Band minimum with Rashba spin–orbit coupling and a Zeeman term, in a square lattice with plane group p4mm

A spin-½ particle in the infinite plane has H = p² + 0.5 p₁σy − 0.5 p₂σx + 0.1 σz + V, where p₁ and p₂ are the components of −i∇ along ∇x and across it (on the side of ∇y), and

V = −0.5 C₁ − 0.4 C₂
C₁ = cos x + cos y
C₂ = cos 2x cos y + cos x cos 2y

Lengths are in units of a/2π and energies of (2πħ/a)²/2m, for a square of side a. Reciprocal vectors G = (h, j) have integer entries, and |G|² = h² + j². Bound its least energy E₁ over all Bloch vectors.

Bounds are rounded outwards (lower ones down, upper ones up), and squared distances are rounded up. Percentages come from the printed numbers.

Term by term, V ≥ v = −(0.5×2 + 0.4×2) = −1.8. First bound E₀, the least energy of p² + V, whose eigenfunction is positive and so fully symmetric.

function | t = p² | mean square
f₁ = 1 | 0 | 1
f₂ = cos x + cos y | 1 | 1
f₃ = cos x cos y | 2 | 1/4
f₄ = cos 2x + cos 2y | 4 | 1
f₅ = cos 2x cos y + cos x cos 2y | 5 | 1/2
f₆ = cos 2x cos 2y | 8 | 1/4
f₇ = cos 3x cos y + cos x cos 3y | 10 | 1/2

C₁f₁ = f₂
C₂f₁ = f₅
Vf₁ = −0.5 f₂ − 0.4 f₅
C₁f₂ = f₁ + 2 f₃ + (1/2) f₄
C₂f₂ = f₃ + (1/2) f₄ + f₆ + (1/2) f₇
Vf₂ = −0.5 f₁ − 1.4 f₃ − 0.45 f₄ − 0.4 f₆ − 0.2 f₇

Orthogonal to f₁ and f₂, p² + V ≥ t + v ≥ 2 − 1.8 = 0.2. So E = −0.443 is a lower bound if the Schur complement of p² + V − E on f₁ and f₂ is nonnegative. Each other function lowers that by at most the product of its couplings over t + v − E, which leaves [[a, b], [b, c]], with
a = 0.443 − 0.08/3.643 ≥ 0.421
c = 1.443 − 0.49/0.643 − 0.2025/2.643 − 0.04/6.643 − 0.02/8.643 ≥ 0.5959
b = −0.5
As a > 0 and ac ≥ b², E₀ ≥ −0.443. From above, f₁ + u f₂ has energy (−u + u²)/(1 + u²), and u = 0.41 gives E₀ ≤ −0.207. More functions give −0.2787 ≤ E₀ ≤ −0.2786.

Without V the least energy is min [p² − √(0.25 p² + 0.01)] = −0.1025, so E₁ ≥ −1.903. Multiplying the minimizing spinor plane wave by that eigenfunction gives E₁ ≤ E₀ − 0.1025 ≤ −0.381. Completing squares, H = (p₁ + 0.25σy)² + (p₂ − 0.25σx)² − 0.125 + 0.1σz + V. A gauge field, even a matrix one, can't bring the kinetic energy below that of the spinor's modulus, so this diamagnetic inequality gives E₁ ≥ E₀ − 0.125 − 0.1 ≥ −0.504. Or give a share s of p² to the spin terms and the rest to V, and add the two parts' least energies. These rows include the best of s = 0.1, 0.2, …, 0.9:

s | spin part ≥ | lattice part ≥ | E₁ ≥
0.1 | −0.629 | −0.311 | −0.940
0.3 | −0.221 | −0.398 | −0.619
0.5 | −0.145 | −0.535 | −0.680

V's symmetries, with the spin turned to match and time reversed for each reflection, leave 1/8 of the zone, a triangle with corners Γ = (0, 0), X = (1/2, 0) and M = (1/2, 1/2). Keep 138 spinor waves, and use H ≥ p² − 0.5 |p| − 1.9 on the rest, with |p| ≥ |G| − max |k|, in a Schur complement at energy 0.5, to get a lower matrix. Cut the domain into cells, and let μ be the lower matrix's least eigenvalue at k, which is at most the lowest band there. For any point c, μ − |k − c|² is concave in k, so its least value at the corners bounds the whole cell. With rounded entries, eight triangles give E₁ ≥ −0.441:

corners | μ there | c | squared distance to c | least difference
Γ, (1/8, 0), (1/8, 1/8) | −0.431, −0.431, −0.430 | (0.06, 0.06) | 0.008, 0.008, 0.009 | −0.439
(1/8, 0), (1/4, 0), (1/8, 1/8) | −0.431, −0.427, −0.430 | (0.17, 0.06) | 0.006, 0.010, 0.007 | −0.437
(1/8, 1/8), (1/4, 0), (1/4, 1/4) | −0.430, −0.427, −0.420 | (0.22, 0.11) | 0.010, 0.013, 0.021 | −0.441
(1/4, 0), (3/8, 1/8), (1/4, 1/4) | −0.427, −0.417, −0.420 | (0.25, 0.11) | 0.013, 0.016, 0.020 | −0.440
(1/4, 0), X, (3/8, 1/8) | −0.427, −0.414, −0.417 | (0.35, 0) | 0.010, 0.023, 0.017 | −0.437
(1/4, 1/4), (3/8, 1/8), (1/2, 1/4) | −0.420, −0.417, −0.406 | (0.35, 0.23) | 0.011, 0.012, 0.023 | −0.431
(1/4, 1/4), (1/2, 1/4), M | −0.420, −0.406, −0.391 | (0.35, 0.34) | 0.019, 0.031, 0.049 | −0.440
(3/8, 1/8), X, (1/2, 1/4) | −0.417, −0.414, −0.406 | (0.47, 0.11) | 0.010, 0.013, 0.021 | −0.427

Ritz's value at Γ gives E₁ ≤ −0.430996. The slack is the distance to the best upper bound, as a share of E₀ − E₁ ≈ 0.152. Now bisect the worst cell repeatedly, each half keeping its parent's bound if that is better. Here the corner values and distances aren't rounded.

method | E₁ ≥ | slack | time
diamagnetic | −0.504 | 48% | –
sharing, s = 0.3 | −0.619 | 124% | –
one triangle | −0.537 | 70% | 22 ms
eight triangles | −0.4397 | 5.7% | 0.2 s
30 triangles | −0.43165 | 0.43% | 0.9 s
120 triangles | −0.431005 | 0.0059% | 3.5 s

So −0.431005 ≤ E₁ ≤ −0.430996. The spin terms gain between 1.48 and 1.49 times what they do without V. At other couplings:

spin–orbit terms times | E₀ − E₁ | without V | a near-best k
0.5 | [0.112, 0.113] | 0.100 | (0, 0)
1 | [0.152, 0.153] | 0.103 | (0, 0)
1.5 | [0.258, 0.259] | 0.158 | (0.38, 0.38)